3-state Potts model on the stacked triangular lattice, with J₁, J₂, J₃ and J₃′

The infinite stacked triangular lattice consists of the integer points (x, y, z), with metric R² = x² + xy + y² + 2z². Each site has one of 3 colours s, and H = Σ J δ(sᵢ, sⱼ), counting each pair once, with couplings labelled by symmetry class.

class | R² | example | pairs per site
1 | 1 | (0,0,0) to (1,0,0) | 3
2 | 2 | (0,0,0) to (0,0,1) | 1
3 | 3 | (0,0,0) to (1,0,1), Δz = ±1 | 6
3′ | 3 | (0,0,0) to (1,1,0), Δz = 0 | 3

Bound the ground-state energy per site, E₀, for (J₁, J₂, J₃, J₃′) = (3, 1, −2, 2), (−8, −2, 1, 2), (3, −3, 1, 3) and (3, 2, 1, 2).

With spatial averages P = ⟨δ(sᵢ, sⱼ)⟩, the energy per site is E = 3J₁P₁ + J₂P₂ + 6J₃P₃ + 3J₃′P₃′. An inequality that holds in every state of a small cluster can be averaged over all the cluster's symmetry images. That makes it a linear constraint on these moments in any configuration, periodic or not. Below, a, b, c, … are the values on a cluster's sites, in order, and brackets give the classes of their pairs. Each step adds a constraint that the last optimum violates, and minimizes E again. The steps were picked from a wider search, with the final certificate known.

For (3, 1, −2, 2), E = 9P₁ + P₂ − 12P₃ + 6P₃′. Term by term, E ≥ −12 at the moments (P₁, P₂, P₃, P₃′) = (0, 0, 1, 0).
On the equilateral triangle a (0,0,0), b (1,1,0), c (1,0,1) [ac, bc in class 3; ab in 3′], weights 1, 1, −1 give ⟨Σ N²⟩ = 3 − 4P₃ + 2P₃′ ≥ 1, or L₁ = 1 − 2P₃ + P₃′ ≥ 0. Here N is the total weight of the sites of one colour, and 3 integers with a given sum have the least Σ N² when as equal as possible. It was −1 at the last optimum; now linear programming gives E ≥ −6 at (0, 0, 1, 1).
On the tetrahedron a (0,0,0), b (0,1,0), c (1,1,0), d (1,0,1) [ab, bc in 1; ad, bd, cd in 3; ac in 3′], weights 1, 1, 1, −1 give ⟨Σ N²⟩ = 4 + 4P₁ − 6P₃ + 2P₃′ ≥ 1+1, or L₂ = 1 + 2P₁ − 3P₃ + P₃′ ≥ 0. It was −1; now E ≥ −4 at (0, 0, 1/3, 0).
On the centred triangle a (1,−1,0), b (−1,0,0), c (0,0,0), d (0,1,0) [ac, bc, cd in 1; ab, ad, bd in 3′], unit weights give ⟨Σ N²⟩ = 4 + 6P₁ + 6P₃′ ≥ 4+1+1, or L₃ = −1 + 3P₁ + 3P₃′ ≥ 0. It was −1; now E ≥ −18/5 at (4/15, 0, 8/15, 1/15).
On the regular tetrahedron a (1,−1,0), b (−1,0,0), c (0,1,0), d (0,0,1) [ad, bd, cd in 3; ab, ac, bc in 3′], weights 1, 1, 1, −1 give ⟨Σ N²⟩ = 4 − 6P₃ + 6P₃′ ≥ 1+1, or L₄ = 1 − 3P₃ + 3P₃′ ≥ 0. It was −2/5; now E ≥ −7/2 at (1/6, 0, 1/2, 1/6).
The certificate is E + 7/2 = (15/4)L₂ + (1/2)L₃ + (1/4)L₄ + P₂, in which no term is negative. From above, a search of periodic cells suggests colour 1 at (0,0,0); colour 2 at (0,1,0); otherwise colour 3, with periods (1,0,1), (1,0,−1), (0,2,0) (4-site cell). Per cell 2 of 12, 0 of 4, 12 of 24 and 2 of 12 pairs are alike, which matches the optimum, so E₀ = −7/2.
Relative to the ordering energy (a uniformly random configuration’s energy minus this one’s), 4/3 + 7/2 = 29/6, the gap went 176%, 52%, 10%, 2.1%, 0, and dropping one constraint reopens it to 52% (L₂), 10% (L₃) or 2.1% (L₄). For general couplings the multipliers are (3J₁ − 6J₃ − 3J₃′)/4 on L₂, (J₁ + 2J₃ + J₃′)/2 on L₃, (3J₃′ − 3J₁ − 2J₃)/4 on L₄ and J₂ on P₂. Varying J₃′ alone, the proof holds for 5/3 ≤ J₃′ ≤ 7. Above 7 the structure is beaten by colour 1 where y − z ≡ 0 mod 3; colour 2 for 1; otherwise colour 3 (3-site cell), with moments (1/3, 0, 1/3, 0).

For (−8, −2, 1, 2), E = −24P₁ − 2P₂ + 6P₃ + 6P₃′. With L₁ to L₄, E ≥ −26 at (1, 1, 0, 0).
On (0,0,0), (1,0,0), (1,1,0) [ab, bc in 1; ac in 3′], weights 1, −1, 1 give ⟨Σ N²⟩ = 3 − 4P₁ + 2P₃′ ≥ 1, or L₅ = 1 − 2P₁ + P₃′ ≥ 0. It was −1; now E ≥ −20 at (1, 1, 0, 1).
On (0,0,0), (1,0,0), (0,0,1) [ab in 1; ac in 2; bc in 3], weights −1, 1, 1 give ⟨Σ N²⟩ = 3 − 2P₁ − 2P₂ + 2P₃ ≥ 1, or L₆ = 1 − P₁ − P₂ + P₃ ≥ 0. It was −1; now E ≥ −18 at (1, 0, 0, 1).
The certificate is E + 18 = 6L₅ + 2L₆ + 10(1 − P₁) + 4P₃. Take colour 1 where z ≡ 0 mod 2; otherwise colour 2 (2-site cell). Per cell 6 of 6, 0 of 2, 0 of 12 and 6 of 6 pairs are alike, which matches the optimum, so E₀ = −18.
Relative to the ordering energy, −14/3 + 18 = 40/3, the gap went 60%, 15%, 0, and dropping one constraint reopens it to 45% (L₅) or 15% (L₆). The simpler choice of colour 1 everywhere has moments (1, 1, 1, 1), so the certificate's nonzero term is P₃ = 1, and it lies 4·1 = 4 above the lower bound.

For (3, −3, 1, 3), E = 9P₁ − 3P₂ + 6P₃ + 9P₃′. With L₁ to L₆, E ≥ 0 at (0, 1, 0, 1/3).
On the tetrahedron a (0,0,0), b (1,1,0), c (1,0,1), d (0,1,1) [cd in 1; ac, ad, bc, bd in 3; ab in 3′], unit weights give ⟨Σ N²⟩ = 4 + 2P₁ + 8P₃ + 2P₃′ ≥ 4+1+1, or L₇ = −1 + P₁ + 4P₃ + P₃′ ≥ 0. It was −2/3; now E ≥ 1 at (0, 1, 1/6, 1/3).
The certificate is E − 1 = (5/2)L₃ + (3/2)L₇ + 3(1 − P₂). Take colour 1 at (0,0,0); colour 2 at (0,1,0); otherwise colour 3, with periods (0,0,1), (2,0,0), (0,2,0) (4-site cell). Per cell 2 of 12, 4 of 4, 4 of 24 and 2 of 12 pairs are alike, and the moments are (1/6, 1, 1/6, 1/6), so E₀ = 1.
Relative to the ordering energy, 7 − 1 = 6, the gap went 17%, 0, and dropping one constraint reopens it to 42% (L₃) or 17% (L₇). The simpler choice of colour 1 where y − z ≡ 0 mod 3; colour 2 for 1; otherwise colour 3 (3-site cell) has moments (1/3, 0, 1/3, 0), so the certificate's nonzero terms are L₇ = 2/3 and 1 − P₂ = 1, and it lies (3/2)·(2/3) + 3·1 = 4 above the lower bound.

For (3, 2, 1, 2), E = 9P₁ + 2P₂ + 6P₃ + 6P₃′. With L₁ to L₇, E ≥ 3 at (0, 0, 1/6, 1/3).
On the rectangle a (0,0,0), b (1,0,0), c (0,0,1), d (1,0,1) [ab, cd in 1; ac, bd in 2; ad, bc in 3], unit weights give ⟨Σ N²⟩ = 4 + 4P₁ + 4P₂ + 4P₃ ≥ 4+1+1, or L₈ = −1 + 2P₁ + 2P₂ + 2P₃ ≥ 0. It was −2/3; now E ≥ 11/3 at (0, 1/3, 1/6, 1/3).
On the rhombus a (0,0,0), b (1,0,0), c (0,1,0), d (1,1,0) [ab, ac, bc, bd, cd in 1; ad in 3′], unit weights give ⟨Σ N²⟩ = 4 + 10P₁ + 2P₃′ ≥ 4+1+1, or L₉ = −1 + 5P₁ + P₃′ ≥ 0. It was −2/3; now E ≥ 23/6 at (1/6, 1/6, 1/6, 1/6).
On a (1,−1,0), b (−1,0,0), c (0,0,0), d (0,1,0), e (0,0,1) [ac, bc, cd in 1; ce in 2; ae, be, de in 3; ab, ad, bd in 3′], unit weights give ⟨Σ N²⟩ = 5 + 6P₁ + 2P₂ + 6P₃ + 6P₃′ ≥ 4+4+1, or L₁₀ = −2 + 3P₁ + P₂ + 3P₃ + 3P₃′ ≥ 0. It was −1/3; now E ≥ 97/22 at (3/22, 5/22, 3/22, 7/22).
On a (0,0,0), b (1,0,0), c (0,1,0), d (1,1,0), e (1,0,1) [ab, ac, bc, bd, cd in 1; be in 2; ae, ce, de in 3; ad in 3′], unit weights give ⟨Σ N²⟩ = 5 + 10P₁ + 2P₂ + 6P₃ + 2P₃′ ≥ 4+4+1, or L₁₁ = −2 + 5P₁ + P₂ + 3P₃ + P₃′ ≥ 0. It was −4/11; now E ≥ 9/2 at (1/6, 0, 1/3, 1/6).
On a (0,0,0), b (1,0,0), c (0,1,0), d (1,1,0), e (0,0,1), f (1,0,1), g (0,1,1) [ab, ac, bc, bd, cd, ef, eg, fg in 1; ae, bf, cg in 2; af, ag, be, bg, ce, cf, df, dg in 3; ad in 3′; de in a further class 5, with R² = 5], unit weights give ⟨Σ N²⟩ = 7 + 16P₁ + 6P₂ + 16P₃ + 2P₃′ + 2P₅ ≥ 9+4+4, or −5 + 8P₁ + 3P₂ + 8P₃ + P₃′ + P₅ ≥ 0. On a (2,0,0), b (0,1,0), c (1,1,0), d (1,2,0), e (2,0,1), f (0,1,1), g (1,2,1) [ac, bc, cd in 1; ae, bf, dg in 2; ce, cf, cg in 3; ab, ad, bd, ef, eg, fg in 3′; af, ag, be, bg, de, df in 5], weights 1, 1, 1, 1, −1, −1, −1 give ⟨Σ N²⟩ = 7 + 6P₁ − 6P₂ − 6P₃ + 12P₃′ − 12P₅ ≥ 1, or 1 + P₁ − P₂ − P₃ + 2P₃′ − 2P₅ ≥ 0. Adding these two with weights 2 and 1 cancels P₅ and leaves L₁₂ = −9 + 17P₁ + 5P₂ + 15P₃ + 4P₃′ ≥ 0. It was −1/2; now E ≥ 60/13 at (8/39, 0, 1/3, 5/39).
The certificate is E − 60/13 = (11/13)L₃ + (11/13)L₁₀ + (3/13)L₁₂. Take colour 1 at (0,0,0), (1,0,0), (0,3,0), (1,3,0), (0,−1,1), (0,1,1), (0,2,1), (0,4,1); colour 2 at (0,−2,0), (0,1,0), (1,1,0), (0,4,0), (1,−1,1), (1,0,1), (1,2,1), (0,3,1); otherwise colour 3, with periods (2,0,0), (1,0,2), (−3,6,0) (24-site cell). Per cell 18 of 72, 0 of 24, 48 of 144 and 6 of 72 pairs are alike, and the moments are (1/4, 0, 1/3, 1/12), so 60/13 ≤ E₀ ≤ 19/4. The gap, (3/13)·(7/12) = 7/52, comes from L₁₂ = 7/12. The search did not close it.
Relative to the ordering energy, 23/3 − 19/4 = 35/12, the gap went 60%, 37%, 31%, 12%, 8.6%, 4.6%, and dropping one constraint widens it to 7.7% (L₃), 14% (L₁₀) or 8.6% (L₁₂). The simpler choice of colour 1 where 6x + 4y + 3z ≡ 0, 1, 5, 6 mod 12; colour 2 for 3, 4, 10, 11; otherwise colour 3 (12-site cell) has moments (1/4, 0, 1/3, 1/9), so the certificate's nonzero terms are L₃ = 1/12, L₁₀ = 1/12 and L₁₂ = 25/36, and it lies (11/13)·(1/12) + (11/13)·(1/12) + (3/13)·(25/36) = 47/156 above the lower bound.

The searches whose results were kept took 5 s.